The ground-state spin of Mn₁₄ as a ring of 14 with third-neighbour bonds

All 14 sites are Mn³⁺ (s = 2). H = Σ J Sᵢ·Sⱼ over 28 bonds (model values, cm⁻¹):
J = −8 on 1–2, 1–14, 2–3, 3–4, 4–5, 5–6, 6–7, 7–8, 8–9, 9–10, 10–11, 11–12, 12–13, 13–14
J = 6 on 1–4, 1–12, 2–5, 2–13, 3–6, 3–14, 4–7, 5–8, 6–9, 7–10, 8–11, 9–12, 10–13, 11–14
Without diagonalizing, which total spin from 0 to 28 has the least energy E(S)? M is the total Sᶻ.

Bounds, including those in the coupled state's steps, are rounded outwards (lower ones down, upper ones up). Differences and the percentage come from the printed bounds.

Lieb–Mattis fails on the loop 1–2–3–4–1, with its 1 antiferromagnetic bond. A best collinear state turns 2, 3, 4, 8, 9, 10 down and frustrates 1–2, 1–12, 4–5, 7–8, 10–11, 11–14, for an energy −784 + 2×176 = −432 and |M| = 4. Others tie with it at |M| = 0.

S(A) sums the spins on the sites A, and a ⊗ b → c gives the sizes of two spins and of their sum. In a coupled state Sᵢ acts as gᵢS(A) (projection theorem), with g = 1 at first. Joining A to B adds the energy K times the product S(A)·S(B), where K = Σ J gᵢgⱼ over the bonds between them:
  Align S(1,2,9) to 6: g = 1/3, inner bonds −8×4 = −32.
  Align S(3,10) to 4: g = 1/2.
  Align S(4,11) to 4: g = 1/2.
  Align S(5,12) to 4: g = 1/2.
  Align S(6,13) to 4: g = 1/2.
  Align S(7,14) to 4: g = 1/2.
  S(4,11) with S₈, 4 ⊗ 2 → 2: product (6 − 20 − 6)/2 = −10, K = 6×(1/2) = 3, energy −30; g scales by (20 − 10)/6 = 5/3 and −2/3.
  S(4,8,11) with S(7,14), 2 ⊗ 4 → 2: product (6 − 6 − 20)/2 = −10, K = 2×6×(1/2)×(5/6) − 8×(−2/3)×(1/2) = 23/3, energy −230/3; g scales by (6 − 10)/6 = −2/3 and 5/3.
  S(3,10) with S(4,7,8,11,14), 4 ⊗ 2 → 2: product (6 − 20 − 6)/2 = −10, K = −2×8×(−5/9)×(1/2) + 2×6×(1/2)×(5/6) = 85/9, energy −850/9; g scales by (20 − 10)/6 = 5/3 and −2/3.
  S(3,4,7,8,10,11,14) with S(6,13), 2 ⊗ 4 → 2: product (6 − 6 − 20)/2 = −10, K = 2×6×(1/2)×(5/6) − 2×8×(−5/9)×(1/2) = 85/9, energy −850/9; g scales by (6 − 10)/6 = −2/3 and 5/3.
  S(3,4,6,7,8,10,11,13,14) with S(5,12), 2 ⊗ 4 → 6: product (42 − 6 − 20)/2 = 8, K = −2×8×(−20/81)×(1/2) − 2×8×(1/2)×(5/6) + 6×(16/81)×(1/2) = −332/81, energy −2656/81; g scales by (6 + 8)/42 = 1/3 and 2/3.
  S(1,2,9) with S(3…8,10…14), 6 ⊗ 6 → 0: product (0 − 42 − 42)/2 = −42, K = 6×(−20/243)×(1/3) + 3×6×(1/3)×(1/3) − 8×(10/81)×(1/3) − 2×8×(−5/27)×(1/3) + 2×6×(5/18)×(1/3) − 8×(16/243)×(1/3) = 2500/729, energy < −144.03.
So min E ≤ −32 − 30 − 230/3 − 2×850/9 − 2656/81 − 144.03 < −504.37, with S = 0. A matrix-product state certifies E(0) ≤ −628.7. Any sector with a lower bound above that is out.

Split H − 36M into solvable pieces and their symmetry images, whose minima add up to a lower bound. M′ is a piece's own M:
  −8 S₁·S₂ is least at 2 ⊗ 2 → 4: 8×(−4) = −32 [14 images]
  6 S₁·S₄ − 18M′ is least at 2 ⊗ 2 → 2: 6×(−3) − 18×2 = −54 [14 images]
The pieces' fields total 2×18 = 36 on every site. The sum is −14×32 − 14×54 = −1204, so at M = S, E(S) ≥ −1204 + 36S. That reaches −628.7 at S ≈ 15.98, and excludes S ≥ 16.

A moment bound minimizes ⟨H⟩ requiring only ⟨O†O⟩ ≥ 0 for spin polynomials O of a given degree (at degree 3, scalars and vectors on connected sites), and that S² acts as S(S+1) in the moments used. Optimality adds two facts about a sector's lowest state: ⟨[H, Sᵢ·Sⱼ×Sₖ]⟩ = 0, and ⟨[O, [H, O]]⟩ ≥ 0 for O = Σ c Sᵢ·Sⱼ. Certified bounds on E(S) (costs are for S = 0), with a dash where one wasn't run:
S | multiplets | degree 1 (7 moments, <0.1 s) ≥ | degree 2 (194, 0.1 s) ≥ | + optimality (194, 0.4 s) ≥ | + degree 3 (1640, 8 s) ≥ | trial ≤
0 | 7,687,615 | −873.08 | −640.08 | −638.13 | −630.31 | −628.70
1 | 2.2×10⁷ | −871.88 | −639.10 | −637.02 | −629.15 | −626.08
2 | 3.5×10⁷ | −869.48 | −636.89 | −634.67 | −626.66 | –
3 | 4.4×10⁷ | −865.88 | −633.44 | −631.06 | −622.81 | –
4 | 5.0×10⁷ | −861.09 | −628.73 | −626.19 | – | –
5 | 5.1×10⁷ | −855.09 | −622.72 | – | – | –
6 | 5.0×10⁷ | −847.90 | −615.35 | – | – | –
7 | 4.5×10⁷ | −839.50 | −606.54 | – | – | –
8 | 3.9×10⁷ | −829.91 | −596.30 | – | – | –
9 | 3.2×10⁷ | −819.12 | −584.64 | – | – | –
10 | 2.5×10⁷ | −807.13 | −571.60 | – | – | –
11 | 1.9×10⁷ | −793.94 | −557.21 | – | – | –
12 | 1.3×10⁷ | −779.55 | −541.48 | – | – | –
13 | 8,893,560 | −763.96 | −524.44 | – | – | –
14 | 5,708,300 | −747.17 | −506.07 | – | – | –
15 | 3,478,125 | −729.19 | −486.39 | – | – | –
The spins not listed are already excluded.

Degree 1 removes none; degree 2 removes S = 5 to 15; optimality removes S = 4; degree 3 removes S = 2 and 3. E(0) is enclosed to 1.61 cm⁻¹ (0.26% of 628.7). The bounds don't decide between S = 0 and 1. The trial energy for S = 1 is 2.62 cm⁻¹ above that for 0, and E(1) is enclosed to 3.07.

Uncertified, symmetrized ⟨Sᵢ·Sⱼ⟩ at S = 0 in the last relaxation (trial state in brackets), for one bond of each symmetry class: 2.45 (2.45) on 1–2, −4.24 (−4.22) on 1–4.